A particle on a graph of six sites and nine bonds with two leads

A particle hops with amplitude −1 along the bonds 1–2, 1–3, 2–4, 3–4, 3–5, 3–6, 4–5, 4–6, 5–6, and along semi-infinite chains: one at site 1 and one at site 6. The graph's sites have energies ε, and the chains' sites 0. Is the bottom of the spectrum, E₀, a bound state below the band edge −2?
  (a) ε = (0, −1, −1, 1, 0, 0)
  (b) ε = (0, 0, 0, 0, 0, 0)
  (c) ε = (0, 0, 0, 0, 1, 0)
  (d) ε = (0, 1, 0, 0, 2, 0)

Bounds are rounded outwards (lower ones down, upper ones up). Percentages come from the rounded numbers as printed.

(a) No hopping is positive, so for any positive ψ, H minus the ratios Hψ/ψ is a sum of squares. The least ratio is therefore a lower bound, even if ψ is not normalizable. Let ψ change by a factor x with each step out along a chain, where the ratio is then −x − 1/x. With x = 1/3 and ψ = (10, 10, 22, 14, 15, 16), Hψ on the graph is
  −10 − 22 − 10/3 = −106/3, −10 − 10 − 14 = −34, −22 − 10 − 14 − 15 − 16 = −77, 14 − 10 − 22 − 15 − 16 = −49, −22 − 14 − 16 = −52, −22 − 14 − 15 − 16/3 = −169/3
The least ratio is −53/15 there and −10/3 outside, so E₀ ≥ −53/15 ≥ −3.5334.

For an upper bound, take x = 1/3 and ψ = (4, 4, 9, 6, 6, 7). A chain at site i has the amplitudes ψᵢx, ψᵢx², …, which add ψᵢ²x²/(1 − x²) to the squared norm and −2ψᵢ²x/(1 − x²) to the energy. Over the chains Σψᵢ² = 65, so ⟨H⟩ = [−2(16 + 36 + 24 + 54 + 54 + 63 + 36 + 42 + 42) − 16 − 81 + 36 − 65·(3/4)]/[234 + 65·(1/8)] = −6750/1937 ≤ −3.4847. As that is below −2, the particle binds.

Hence −3.5334 ≤ E₀ ≤ −3.4847, a gap of 3.3% of the trial state's binding energy (3.4847 − 2 = 1.4847). Numerically (uncertified) E₀ ≈ −3.4890, so the lower bound has 91% of the slack.

(b) With x = 1/3 and ψ = (13, 12, 27, 27, 24, 26), Hψ is
  −12 − 27 − 13/3 = −130/3, −13 − 27 = −40, −13 − 27 − 24 − 26 = −90, −12 − 27 − 24 − 26 = −89, −27 − 27 − 26 = −80, −27 − 27 − 24 − 26/3 = −260/3
The least ratio is −10/3 there and −10/3 outside, so E₀ ≥ −10/3 ≥ −3.3334.

For an upper bound, take x = 1/3 and ψ = (4, 4, 9, 9, 8, 9). Over the chains Σψᵢ² = 97, so ⟨H⟩ = [−2(16 + 36 + 36 + 81 + 72 + 81 + 72 + 81 + 72) − 97·(3/4)]/[339 + 97·(1/8)] = −9334/2809 ≤ −3.3228. As that is below −2, the particle binds.

Hence −3.3334 ≤ E₀ ≤ −3.3228, a gap of 0.80% of the trial state's binding energy (3.3228 − 2 = 1.3228). Numerically E₀ ≈ −3.3248, so the lower bound has 81% of the slack.

(c) With x = 3/8 and ψ = (13, 12, 24, 24, 17, 23), Hψ is
  −12 − 24 − 39/8 = −327/8, −13 − 24 = −37, −13 − 24 − 17 − 23 = −77, −12 − 24 − 17 − 23 = −76, 17 − 24 − 24 − 23 = −54, −24 − 24 − 17 − 69/8 = −589/8
The least ratio is −77/24 there and −73/24 outside, so E₀ ≥ −77/24 ≥ −3.2084.

For an upper bound, take x = 1/3 and ψ = (2, 2, 4, 4, 3, 4). Over the chains Σψᵢ² = 20, so ⟨H⟩ = [−2(4 + 8 + 8 + 16 + 12 + 16 + 12 + 16 + 12) + 9 − 20·(3/4)]/[65 + 20·(1/8)] = −428/135 ≤ −3.1703. As that is below −2, the particle binds.

Hence −3.2084 ≤ E₀ ≤ −3.1703, a gap of 3.3% of the trial state's binding energy (3.1703 − 2 = 1.1703). Numerically E₀ ≈ −3.1737, so the lower bound has 91% of the slack.

(d) With x = 3/8 and ψ = (14, 10, 27, 26, 16, 26), Hψ is
  −10 − 27 − 21/4 = −169/4, 10 − 14 − 26 = −30, −14 − 26 − 16 − 26 = −82, −10 − 27 − 16 − 26 = −79, 32 − 27 − 26 − 26 = −47, −27 − 26 − 16 − 39/4 = −315/4
The least ratio is −79/26 there and −73/24 outside, so E₀ ≥ −73/24 ≥ −3.0417.

For an upper bound, take x = 2/5 and ψ = (4, 3, 8, 8, 5, 8). Over the chains Σψᵢ² = 80, so ⟨H⟩ = [−2(12 + 32 + 24 + 64 + 40 + 64 + 40 + 64 + 40) + 9 + 50 − 80·(20/21)]/[242 + 80·(4/21)] ≤ −3.0212. As that is below −2, the particle binds.

Hence −3.0417 ≤ E₀ ≤ −3.0212, a gap of 2.0% of the trial state's binding energy (3.0212 − 2 = 1.0212). Numerically E₀ ≈ −3.0239, so the lower bound has 87% of the slack.